Certified correlations of a spin-½ Heisenberg strip with three sites, one triangle and one pentagon per cell

Each cell n ∈ ℤ has spins aₙ, bₙ and cₙ of length ½ (ħ = 1), and

H = Σₙ [aₙ·bₙ + 0.5 aₙ·aₙ₊₁ + aₙ·bₙ₊₁ + bₙ·cₙ + cₙ·aₙ₊₂].

Bound the mean of O = cₙ·aₙ₊₁, averaged over n, in every ground state, and then other correlations.

Bounds, including those on probabilities, are rounded outwards (lower ones down, upper ones up). Widths and probabilities come from the printed bounds.

The spectrum of O runs from −0.75 to 0.25. A matrix-product state of bond dimension χ = 48 has energy at most U = −1.4289 per cell. A ground state of H is a trial state for H + tΣₙO, so if that operator's energy is at least L(t), then t⟨O⟩ ≥ L(t) − U.

For t = 2, that operator is the sum of the translates of

K = 0.9 a₂·b₂ + 0.1 a₃·b₃ + 0.5 a₂·a₃ + a₂·b₃ + b₂·c₂ + c₁·a₃ + 1.1 c₁·a₂ + 0.9 c₂·a₃.

The sectors of K begin at −2.4445 for total spin 0, −2.101 for 1, −0.688 for 2 and 1.625 for 3. So ⟨O⟩ ≥ (−2.445 + 1.4289)/2 ≥ −0.509.

For t = −2, take

K = 0.2 a₁·b₁ + 0.3 a₂·b₂ + 0.5 a₃·b₃ + 0.35 a₁·a₂ + 0.15 a₂·a₃ + 0.5 a₁·b₂ + 0.5 a₂·b₃ + 0.6 b₁·c₁ + 0.4 b₂·c₂ + c₁·a₃ − 1.4 c₁·a₂ − 0.6 c₂·a₃.

The lowest sectors of K begin at −1.855 for total spin 0, −1.851 for 1 and −1.352 for 2. So ⟨O⟩ ≤ (−1.855 + 1.4289)/(−2) ≤ 0.214.

Averaged over translations, any state's density matrix on the consecutive sites b₁, c₁, a₂, b₂, c₂, a₃, b₃, c₃, a₄, b₄, c₄ (written b₁…c₄) has equal marginals on its first and last eight spins. Minimizing the energy over all such matrices, at round values of t picked with hindsight from the optimization below, gives:

t | L(t) | ⟨O⟩
−2 | −1.675 | ≤ 0.124
−1 | −1.525 | ≤ 0.097
−0.5 | −1.492 | ≤ 0.127
0.5 | −1.537 | ≥ −0.217
1 | −1.629 | ≥ −0.201
2 | −2.017 | ≥ −0.295

With t optimized for each side, and shown rounded, the interval closes as follows. Each row rests on separate certificates, which are not printed. Widths are fractions of the operator's spectral range.

best cluster tried of each length, by L(0) | L(0) | best t (lower, upper) | ⟨O⟩ | width | time
c₁…b₃ | −2.259 | 2.8, −14 | −0.417 to 0.245 | 66% | 0.09 s
a₁…a₃ | −1.694 | 1.337, −3.0 | −0.405 to 0.212 | 62% | 0.1 s
a₁…b₃ | −1.659 | 2.0, −2.85 | −0.348 to 0.195 | 54% | 0.2 s
c₁…b₄ | −1.568 | 1.22, −1.7 | −0.267 to 0.151 | 42% | 0.3 s
c₁…c₄ | −1.552 | 1.17, −1.54 | −0.259 to 0.140 | 40% | 0.7 s
b₁…c₄ | −1.494 | 0.809, −0.98 | −0.196 to 0.096 | 29% | 3 s

Without any U, b₁…c₄ allows −0.75 to 0.25; with U = −0.825 (χ = 1), −0.590 to 0.25; with U = −1.147 (χ = 2), −0.421 to 0.237; with U = −1.302 (χ = 4), −0.315 to 0.187; with U = −1.365 (χ = 8), −0.263 to 0.149.

The same method bounds other means. The last two columns, from the density matrix that gives L(0) and from the trial state, are uncertified.

operator | spectral range | proved on b₁…c₄ | width | at L(0) | trial state
aₙ·bₙ | 1 | −0.512 to −0.015 | 50% | −0.246 | −0.279
aₙ·aₙ₊₁ | 1 | −0.147 to 0.142 | 29% | 0.042 | 0.041
aₙ·bₙ₊₁ | 1 | −0.532 to −0.028 | 50% | −0.347 | −0.290
bₙ·cₙ | 1 | −0.582 to −0.311 | 27% | −0.456 | −0.433
cₙ·aₙ₊₂ | 1 | −0.584 to −0.331 | 25% | −0.465 | −0.447
cₙ·aₙ₊₁ | 1 | −0.196 to 0.096 | 29% | −0.043 | −0.036
aₙ·cₙ | 1 | −0.056 to 0.241 | 30% | 0.125 | 0.128
bₙ·aₙ₊₁ | 1 | −0.118 to 0.149 | 27% | 0.042 | 0.037
cₙ·bₙ₊₁ | 1 | −0.205 to 0.077 | 28% | −0.056 | −0.056

These averages over n have consequences. The spins bₙ and cₙ are entangled for at least some n, as −0.311 < −0.25, the limit for separable states, and form a singlet with mean probability 56.1 to 83.2%. The spins cₙ and aₙ₊₂ are entangled for at least some n, as −0.331 < −0.25, and form a singlet with mean probability 58.1 to 83.4%. The signs of ⟨aₙ·aₙ₊₁⟩, ⟨cₙ·aₙ₊₁⟩, ⟨aₙ·cₙ⟩, ⟨bₙ·aₙ₊₁⟩ and ⟨cₙ·bₙ₊₁⟩ stay open.